Three electrons on a sphere around a monopole

Three electrons move on a continuous sphere of radius R = 3 bohr, pierced evenly by five flux quanta (all Landau levels, no Zeeman term). In units of R and ħ²/mR², and with kinetic momenta π, H = Σ½πᵢ² + ΣV over three pairs, with V = 3/r along the chord r. E is the lowest level with S = 1/2, L = 1/2.

Bounds are rounded outwards (lower ones down, upper ones up). Gaps come from the printed numbers.

Shells l = 5/2, 7/2, 9/2, 11/2, … have energies 1.25, 4.75, 9.25, 14.75, … This symmetry first occurs in the configuration (5/2)³, and has 1, 2, 2, 2, 1, 4, 1, … multiplets at kinetic energies 3.75, 7.25, 10.75, 11.75, 14.25, 15.25, 17.25, … So r ≤ 2 gives E ≥ 3.75 + 3 × 1.5 = 8.25.

In Legendre polynomials 1/r = ΣPₖ and r = 4/3 − (4/5)P₁ − (4/21)P₂ − (4/45)P₃ − (4/77)P₄ − … By exchange symmetry and angular momentum J, that state and the first of some other symmetries have these numbers of pairs.
pair | J | ⟨1/r⟩ = ⟨P₀⟩ + ⟨P₁⟩ + … | ⟨r⟩ | S = 1/2, L = 1/2 | S = 3/2, L = 3/2 | S = 1/2, L = 3/2 | S = 3/2, L = 5/2
(5/2)², antisymmetric | 0 | 1 − 5/7 + 5/14 − 5/42 + 1/42 + … = 6/11 | 24/13 | 0 | 0 | 0 | 2/3
(5/2)², antisymmetric | 2 | 1 − 23/49 + 1/28 + 29/588 − 1/84 + … = 325/539 | 1700/1001 | 3/2 | 15/7 | 3/7 | 5/6
(5/2)², antisymmetric | 4 | 1 + 5/49 − 5/28 − 95/1764 − 1/252 + … = 4199/4851 | 1292/1001 | 0 | 6/7 | 15/14 | 3/2
(5/2)², symmetric | 1 | 1 − 31/49 + 23/98 − 11/294 − 1/294 + … = 130/231 | 1800/1001 | 0 | 0 | 6/5 | 0
(5/2)², symmetric | 3 | 1 − 11/49 − 29/196 + 79/1764 + 19/1764 + … = 1105/1617 | 1.5366 | 3/2 | 0 | 3/10 | 0
For S = 1/2, L = 1/2, first order is 3.75 + 3 × (0.9045 + 1.0250), so E ≤ 9.539. Bazley's V ≥ Π(ΠV⁻¹Π)⁻¹Π, with Π projecting on this configuration, puts 1/⟨r⟩ for ⟨1/r⟩, giving 3.75 + 3 × (0.8832 + 0.9762) ≈ 9.328, but the untouched levels start at 7.25, so only that much is proved.

Projecting V + c on all products under a kinetic cut leaves the others above cut − 3c. For example 1/(V + 9.2) ≈ 0.0846 − 0.0149P₁ − 0.0104P₂ − 0.00778P₃ − … Against Rayleigh–Ritz there, relative to the Coulomb shift 5.75:
cut | multiplets | c | lower | upper | gap | time
11.75 | 5 | 0.7 | 9.488 | 9.508 | 0.35% | 70 ms
17.25 | 12 | 2.5 | 9.4968 | 9.5018 | 0.087% | 0.15 s
25.25 | 25 | 5.2 | 9.4991 | 9.5007 | 0.028% | 0.37 s
37.25 | 52 | 9.2 | 9.49988 | 9.50028 | 0.0070% | 2.1 s
At the last cut c = 0 would give 9.49913. Altogether 9.49988 ≤ E ≤ 9.50028. In the trial state's main configurations, the projected (and trial) state has weight 0.994 (0.994) in (5/2)³, 0.003 (0.003) in (5/2)(7/2)² and 0.002 (0.002) in (5/2)²(7/2), and its pairs average P₁ ≈ −0.362 (−0.362), P₂ ≈ −0.061 (−0.061) and P₃ ≈ 0.064 (0.064).

The same method encloses those other symmetries' lowest levels.
symmetry | first in | first order | lowest level | against E
S = 3/2, L = 3/2 | (5/2)³ | 3.75 + 3 × (1.2921 + 0.7419) ≈ 9.852 | [9.7245, 9.7260] | 0.22422 to 0.22612 above
S = 1/2, L = 3/2 | (5/2)³ | 3.75 + 3 × (0.2584 + 0.9274 + 0.6753 + 0.2050) ≈ 9.948 | [9.8033, 9.8072] | 0.30302 to 0.30732 above
S = 3/2, L = 5/2 | (5/2)³ | 3.75 + 3 × (0.3636 + 0.5025 + 1.2984) ≈ 10.244 | [10.0480, 10.0507] | 0.54772 to 0.55082 above